A trapped particle with a non-parabolic dispersion

(a) A particle in three dimensions has the energy K + 4r², with ħ = 1 and K = 4p⁴ + 4p², where p is the size of its momentum. Enclose its lowest level with angular momentum ℓ = 3, written 4E₀.
(b) As in (a), with K = 4p⁴ + 36p².

Bounds are rounded outwards (lower ones down, upper ones up). Gaps and percentages come from the rounded numbers as printed.

(a) In momentum space the trap acts as the kinetic energy and K as the potential. Renaming p as r and dividing by 4 gives H = −∇² + V. Here V = r⁴ + r². Writing ψ = r³Yf(r), with Y a spherical harmonic, makes f a radial function in 9 dimensions, with ∇²f = f″ + 8f′/r and weight r⁸.

For real W(r), integrating ‖f′ + Wf‖² by parts gives H = A†A + U, with A = d/dr + W and U = V + div W − W², where div W = W′ + 8W/r (it is enough to treat f that vanish near r = 0). As A†A ≥ 0, E₀ ≥ inf U, and a number lies under U if the difference can be written with no negative term.

With W = ar, U = r⁴ + (1 − a²)r² + 9a, and inf U is largest near a = 2.24. For W = 7r/3,
  div W = 21 and W² = 49r²/9
  U = r⁴ − 40r²/9 + 21
  U − 1301/81 = r⁴ − 40r²/9 + 400/81 = (r² − 20/9)² ≥ 0
so E₀ ≥ 1301/81 > 16.061.

With W = br² + a, U = (1 − b²)r⁴ + (1 − 2ab)r² + 10br − a² + 8a/r, and inf U is largest near a = 1.28 and b = 0.995. For W = 99r²/100 + 13/10,
  div W = 99r/10 + 52/(5r) and W² = 9801r⁴/10000 + 1287r²/500 + 169/100
  U = 199r⁴/10000 − 787r²/500 + 99r/10 − 169/100 + 52/(5r)
  r(U − 331/20) = 199r⁵/10000 − 787r³/500 + 99r²/10 − 456r/25 + 52/5 = (r − 4/3)²[(r − 5)²(199r/10000 + 117/500) + r²/64 + 143r/400] + 293r⁴/120000 + 239r³/22500 ≥ 0
so E₀ ≥ 331/20 = 16.55.

Upper bound. The mean energy of any trial state is at least E₀. The state f = e^(−ar²/2) has ⟨rⁿ⁺²⟩/⟨rⁿ⟩ = (n + 9)/(2a), and kinetic energy 9a/2. So ⟨H⟩ = 9a/2 + 99/(4a²) + 9/(2a), which has a minimum near a = 2.37, and a = 7/3 gives E₀ ≤ 21/2 + 891/196 + 27/14 = 3327/196 < 16.975.

A more flexible state does better. Take f = (1 + r²)φ with φ = e^(−3r²/2), so that f′/φ = −3r³ − r. Averaging over the normalized φ², ⟨rⁿ⁺²⟩/⟨rⁿ⟩ = (n + 9)/6, so ⟨r²⟩ = 3/2, ⟨r⁴⟩ = 11/4, ⟨r⁶⟩ = 143/24 and ⟨r⁸⟩ = 715/48. Then
  norm = ⟨r⁴ + 2r² + 1⟩ = 11/4 + 3 + 1 = 27/4
  kinetic = ⟨9r⁶ + 6r⁴ + r²⟩ = 429/8 + 33/2 + 3/2 = 573/8
  potential = ⟨r⁸ + 3r⁶ + 3r⁴ + r²⟩ = 715/48 + 143/8 + 33/4 + 3/2 = 2041/48
and E₀ ≤ (573/8 + 2041/48)/(27/4) = 5479/324 < 16.911.

So 16.550 ≤ E₀ ≤ 16.911, a gap of 2.1% of the height above the bottom of the well. Numerically (uncertified) E₀ ≈ 16.9040. On the same scale the lower bounds 16.061 and 16.550 miss it by 5.0% and 2.1%, and the upper bounds 16.975 and 16.911 by 0.42% and 0.041%.

(b) Here V = r⁴ + 9r².

With W = ar, U = r⁴ + (9 − a²)r² + 9a, and inf U is largest near a = 3.41. For W = 17r/5,
  div W = 153/5 and W² = 289r²/25
  U = r⁴ − 64r²/25 + 153/5
  U − 724/25 = r⁴ − 64r²/25 + 41/25 = (r² − 32/25)² + 1/625 ≥ 0
so E₀ ≥ 724/25 = 28.96.

With W = br² + ar, U = (1 − b²)r⁴ − 2abr³ + (9 − a²)r² + 10br + 9a, and inf U is largest near a = 3.24 and b = 0.174. For W = r²/6 + 13r/4,
  div W = 5r/3 + 117/4 and W² = r⁴/36 + 13r³/12 + 169r²/16
  U = 35r⁴/36 − 13r³/12 − 25r²/16 + 5r/3 + 117/4
  U − 233/8 = 35r⁴/36 − 13r³/12 − 25r²/16 + 5r/3 + 1/8 = r(r − 6/5)²(35r/36 + 5/4) + (3/80)(r − 16/9)² + 7/1080 ≥ 0
so E₀ ≥ 233/8 = 29.125.

Upper bound. The state f = e^(−ar²/2) has ⟨rⁿ⁺²⟩/⟨rⁿ⟩ = (n + 9)/(2a), and kinetic energy 9a/2. So ⟨H⟩ = 9a/2 + 99/(4a²) + 81/(2a), which has a minimum near a = 3.49, and a = 7/2 gives E₀ ≤ 63/4 + 99/49 + 81/7 = 5751/196 < 29.3419.

A more flexible state does better. Take f = (1 + 2r²/5)φ with φ = e^(−2r²), so that f′/φ = −8r³/5 − 16r/5. Averaging over the normalized φ², ⟨rⁿ⁺²⟩/⟨rⁿ⟩ = (n + 9)/8, so ⟨r²⟩ = 9/8, ⟨r⁴⟩ = 99/64, ⟨r⁶⟩ = 1287/512 and ⟨r⁸⟩ = 19305/4096. Then
  norm = ⟨4r⁴/25 + 4r²/5 + 1⟩ = 99/400 + 9/10 + 1 = 859/400
  kinetic = ⟨64r⁶/25 + 256r⁴/25 + 256r²/25⟩ = 1287/200 + 396/25 + 288/25 = 6759/200
  potential = ⟨4r⁸/25 + 56r⁶/25 + 41r⁴/5 + 9r²⟩ = 3861/5120 + 9009/1600 + 4059/320 + 81/8 = 747369/25600
and E₀ ≤ (6759/200 + 747369/25600)/(859/400) < 29.3314.

So 29.1250 ≤ E₀ ≤ 29.3314, a gap of 0.70% of the height above the bottom of the well. Numerically (uncertified) E₀ ≈ 29.33055. On the same scale the lower bounds 28.9600 and 29.1250 miss it by 1.3% and 0.70%, and the upper bounds 29.3419 and 29.3314 by 0.039% and 0.0029%.